Bound states of a waveguide link with two leads

A B C
↓ · ↓

The lettered columns are 2, 2 and 3 wide, and the row is 2 high. Each arrow continues its row or column to infinity. With hard walls, bound the eigenvalues λₙ of −∇² below the continuum.

Bounds are rounded outwards (lower ones down, upper ones up).

The leads are 2 and 3 wide, so the continuum's edge is π²/9 = 1.096623. Cutting off the leads and separating these pieces, with Neumann conditions on all sides that aren't entirely wall, can only lower any level that lies below the edge:

piece | size | hard on | levels/π²
ABC | 7×2 | left, right, top | (1/7)² + (1/4)² = 65/784; too high: (2/7)² + (1/4)² = 113/784

With one value below 1/9, at most one level lies there. Hard walls around ABC give 53/196, too high to show binding.

Hersch's method gives each shared border its own number p, and adds p∫ψ² over that border to the energy on one side and −p∫ψ² on the other, which changes nothing in total. Each rectangle then separates into intervals with these Robin coefficients at their ends (∞ at walls, 0 at leads), and the lettered part's energy is at least the lowest rectangle's level. The table gives each interval's two coefficients and its ground state, with rounded constants and coordinates measured within the rectangle, and adds up the exact levels, each rounded down.

cell | x ends: ground state | y ends: ground state | level ≥
A | (∞, 0.1): sin(0.844x) | (0, ∞): cos(πy/4) | 0.712 + 0.616 = 1.328
B | (−0.1, −1): cosh(1.04x − 0.097) | (∞, ∞): sin(πy/2) | −1.080 + 2.467 = 1.387
C | (1, ∞): sin(0.819(3−x)) | (0, ∞): cos(πy/4) | 0.670 + 0.616 = 1.286

The lowest is 1.286, which clears the edge.

Cut each lead off. A hard wall at the cut raises the levels. A Robin wall with the coefficient κ = √(t − ε), where t is that lead's threshold, can only lower any level that lies below the energy ε. With ε at the edge, finite elements (Lehmann–Goerisch from below, Ritz from above) bracket the count:

lead kept, in widths | Robin levels ≥ | hard levels ≤ | count | time
0 | 1.409 | 2.669 | 0 | 0.2 s
1/2 | 1.228 | 1.693 | 0 | 0.1 s
3/2 | 1.141 | 1.284 | 0 | 0.1 s

So no level lies below the edge.